A Delsarte–Yudin test of the axes through an eigenspace embedding of the affine polar graph VO⁺(6, 2) as a ground state of exp(−4r²) on ℝP²⁷

N = 64 undirected axes in ℝ²⁸ act as classical particles. Two at an angle θ have the distance r = sin θ. The energy E sums exp(−4r²) over all 2016 pairs, and E₀ is its minimum. The candidate is the axes through the vertices of the affine polar graph VO⁺(6, 2), which is distance-regular with intersection array {35, 16; 1, 20}, projected on the eigenspace −5 of its adjacency matrix and normalized.

Bounds are rounded outwards (lower ones down, upper ones up).

A vertex has 35, 28 others at graph distances 1, 2. The eigenvalue equation for the inner products t_i at distance i reads 35t₁ = −5, 1 + 18t₁ + 16t₂ = −5t₁, so they are −1/7, 1/7. Their squares sum to 16/7 over all vertices, which confirms the dimension 64/(16/7) = 28. For axes these inner products are squared.

With t = cos²θ, a pair has f(t) = exp(4t − 4). The zonal polynomials of ℝP²⁷ are P₁ = (28t − 1)/27, P₂ = (320t² − 60t + 1)/261, P₃ = (13056t³ − 5440t² + 480t − 5)/8091, … Decimals are calculated from unrounded values, and then rounded.
t | partners n | f | P₁ | P₂ | P₃
1/49 | 63 | 0.019873515 | −1/63 | −73/208887 | 0.00032643
So E/N = ½ Σ n f = 0.62601572. The candidate's structure factors S_k = 1 + Σ n P_k are S₁ = 0, S₂ = 9728/9947, S₃ = 1.0206, so it's a 1-design. Any configuration's S_k are sums of squares, and for h = Σ c_k P_k,
2E/N = 64c₀ − h(1) + Σ n (f − h) + Σ_(k≥1) c_k S_k.
A bound needs h ≤ f and c₁, c₂, … ≥ 0.

Equality needs h to touch f at the candidate's value of t, tangentially. That takes degree 1, which the design's strength covers. At t = 1/49, f = 0.019873515 and f′ = 0.079494059, so the tangent is h = 0.021090261 + 0.076654986 P₁. The slack f − h = (t − 1/49)² f⁽²⁾(ξ)/2 is nonnegative, like every derivative of f.

Hence E₀/N ≥ (64c₀ − h(1))/2 ≈ (64 × 0.021090261 − 0.09774525)/2. Both slack sums vanish exactly on the candidate, so it is a ground state, and 0.6260157 ≤ E₀/N ≤ 0.6260158. Newton's products have no negative coefficient on P₁, P₂, …, so the proof works for every f with nonnegative derivatives: the candidate is universally optimal in Cohn and Kumar's sense.